Ground-state phase diagram of the Ising model on the simple cubic lattice

The infinite simple cubic lattice consists of the integer points (x, y, z), with metric R² = x² + y² + z². Each site has a spin σ = ±1, and H = Σ J σᵢσⱼ + Σ Y σᵢσⱼσₖσₗ, counting each pair once, with couplings labelled by symmetry class. Y acts on every image of the tetrahedron (0,0,0), (1,0,0), (1,1,0), (0,0,1) (24 per site).

class | R² | example | pairs per site
1 | 1 | (0,0,0) to (1,0,0) | 3
2 | 2 | (0,0,0) to (1,1,0) | 6

Bound the ground-state energy per site, E₀, for all real J₁, J₂ and Y.

With spatial averages C = ⟨σᵢσⱼ⟩ and U = ⟨σᵢσⱼσₖσₗ⟩, the energy per site is E = 3J₁C₁ + 6J₂C₂ + 24YU. An inequality that holds in every state of a small cluster can be averaged over all the cluster's symmetry images. That makes it a linear constraint on these moments in any configuration, periodic or not. Below, a, b, c, … are the values on a cluster's sites, in order, and brackets give the classes of their pairs.

On the equilateral triangle a (1,0,0), b (0,1,0), c (0,0,1) [all pairs in class 2], ⟨(a+b+c)²⟩ = 3 + 6C₂ ≥ 1, as the sum is odd, so L₁ = 1 + 3C₂ ≥ 0.
On the tetrahedron a (0,0,0), b (1,0,0), c (1,1,0), d (0,0,1), add these lines, whose means follow the arrows:
  −(ad + bc) → −2C₁
  abcd → U
Over 2⁴ states the least sum is −1, so L₂ = 1 − 2C₁ + U ≥ 0.
On the sites of L₂, add:
  −(ac + bd) → −2C₂
  abcd → U
Over 2⁴ states the least sum is −1, so L₃ = 1 − 2C₂ + U ≥ 0.
On the sites of L₂, add:
  ad + bc → 2C₁
  abcd → U
Over 2⁴ states the least sum is −1, so L₄ = 1 + 2C₁ + U ≥ 0.
On a (0,0,0), b (1,0,0), c (0,1,0), d (1,1,0), e (0,0,1), add:
  bc → C₂
  −(abde + acde) → −2U
Over 2⁵ states the least sum is −1, so L₅ = 1 + C₂ − 2U ≥ 0.
On the sites of L₅, add:
  −(ab + ac + bd + cd) → −4C₁
  2bc + be + ce → 4C₂
  −(abde + acde) → −2U
Over 2⁵ states the least sum is −2, so L₆ = 1 − 2C₁ + 2C₂ − U ≥ 0.
On the sites of L₅, add:
  ab + ac + bd + cd → 4C₁
  2bc + be + ce → 4C₂
  −(abde + acde) → −2U
Over 2⁵ states the least sum is −2, so L₇ = 1 + 2C₁ + 2C₂ − U ≥ 0.
On a (0,0,0), b (1,0,0), c (0,1,0), d (1,1,0), e (0,0,1), f (1,0,1), add:
  abcf + abde + acde + acef + bcdf + bdef → 6U
Over 2⁶ states the least sum is −2, so L₈ = 1 + 3U ≥ 0.
On the cube a (0,0,0), b (1,0,0), c (0,1,0), d (1,1,0), e (0,0,1), f (1,0,1), g (0,1,1), k (1,1,1), add:
  −8(ab + ac + ae + bd + bf + cd + cg + dk + ef + eg + fk + gk) → −96C₁
  −4(ad + af + ag + bc + be + bk + ce + ck + df + dg + ek + fg) → −48C₂
  7(abcf + abcg + abde + abdk + abeg + abfk + acde + acdk + acef + acgk + aefk + aegk + bcdf + bcdg + bdef + bdgk + befg + bfgk + cdeg + cdfk + cefg + cfgk + defk + degk) → 168U
Over 2⁸ states the least sum is −72, so L₉ = 3 − 4C₁ − 2C₂ + 7U ≥ 0.
On the sites of L₉, add:
  8(ab + ac + ae + bd + bf + cd + cg + dk + ef + eg + fk + gk) → 96C₁
  −4(ad + af + ag + bc + be + bk + ce + ck + df + dg + ek + fg) → −48C₂
  7(abcf + abcg + abde + abdk + abeg + abfk + acde + acdk + acef + acgk + aefk + aegk + bcdf + bcdg + bdef + bdgk + befg + bfgk + cdeg + cdfk + cefg + cfgk + defk + degk) → 168U
Over 2⁸ states the least sum is −72, so L₁₀ = 3 + 4C₁ − 2C₂ + 7U ≥ 0.

These enclose a polytope with 8 vertices. As E is linear, its least value at a vertex bounds E₀ from below.

vertex | k with Lₖ = 0 | C₁ | C₂ | U | E
I | 2, 3, 5, 6 | 1 | 1 | 1 | 3J₁ + 6J₂ + 24Y
II | 1, 2, 6, 8, 9 | 1/3 | −1/3 | −1/3 | J₁ − 2J₂ − 8Y
III | 1, 4, 7, 8, 10 | −1/3 | −1/3 | −1/3 | −J₁ − 2J₂ − 8Y
IV | 3, 4, 5, 7 | −1 | 1 | 1 | 6J₂ + 24Y − 3J₁
V | 3, 8, 9, 10 | 0 | 1/3 | −1/3 | 2J₂ − 8Y
VI | 2, 3, 9 | 1/2 | 1/2 | 0 | (3J₁ + 6J₂)/2
VII | 1, 5, 6, 7 | 0 | −1/3 | 1/3 | 8Y − 2J₂
VIII | 3, 4, 10 | −1/2 | 1/2 | 0 | (6J₂ − 3J₁)/2

Periodic structures realize these:
I: σ = +1 everywhere.
II: σ = −1 only where z ≡ 0 mod 2 (2-site cell).
III: σ = −1 only where y + z ≡ 0 mod 2 (2-site cell).
IV: σ = −1 only where x + y + z ≡ 0 mod 2 (2-site cell, rock-salt order).
V: σ = −1 only where 2x + 2y + z ≡ 0 mod 4 (4-site cell).
VI: σ = +1 only at (0,0,0), with periods (2,0,0), (0,2,0), (0,0,2) (8-site cell).
VII: σ = −1 only at (0,0,0), (1,0,0), (0,0,1), (0,1,1), with periods (2,0,0), (0,2,0), (0,0,2) (8-site cell).
VIII: σ = +1 only at (0,0,0), (1,1,0), (1,0,1), with periods (2,0,0), (0,2,0), (0,0,2) (8-site cell).

As all 8 are realized, the bound is always exact. A realized vertex is a ground state wherever no adjacent vertex (in brackets) is lower, for example:
II: J₁ + 4J₂ + 16Y ≥ 0 (I), J₁ ≤ 0 (III), 4J₂ ≥ J₁ (V), J₁ + 10J₂ + 16Y ≥ 0 (VI), 16Y ≥ J₁ (VII).
III: J₁ ≥ 0 (II), 4J₂ + 16Y ≥ J₁ (IV), J₁ + 4J₂ ≥ 0 (V), J₁ + 16Y ≥ 0 (VII), 10J₂ + 16Y ≥ J₁ (VIII).
IV: J₁ ≥ 0 (I), J₁ ≥ 4J₂ + 16Y (III), 3J₁ ≥ 8J₂ + 16Y (VII), J₁ ≥ 2J₂ + 16Y (VIII).
V: J₁ ≥ 4J₂ (II), J₁ + 4J₂ ≤ 0 (III), 3J₁ + 2J₂ + 16Y ≥ 0 (VI), 2J₂ + 16Y ≥ 3J₁ (VIII).
VI: J₁ + 2J₂ + 16Y ≥ 0 (I), J₁ + 10J₂ + 16Y ≤ 0 (II), 3J₁ + 2J₂ + 16Y ≤ 0 (V).
VII: 3J₁ + 8J₂ + 16Y ≥ 0 (I), J₁ ≥ 16Y (II), J₁ + 16Y ≤ 0 (III), 8J₂ + 16Y ≥ 3J₁ (IV).
VIII: J₁ ≥ 10J₂ + 16Y (III), 2J₂ + 16Y ≥ J₁ (IV), 3J₁ ≥ 2J₂ + 16Y (V).

The last table starts from the box in which each moment has its own range, and admits the Lₖ by cluster size. It counts the region's vertices and those that a structure realizes. The searches whose results were kept took 0.4 s, with candidate clusters and inequalities already listed.

inequalities | vertices | realized | relative volume
none | 8 | 2 | 9.26
up to 3 sites | 8 | 2 | 6.17
up to 4 sites | 6 | 2 | 2.31
up to 5 sites | 7 | 5 | 1.17
up to 6 sites | 7 | 5 | 1.03
up to 8 sites | 8 | 8 | 1.00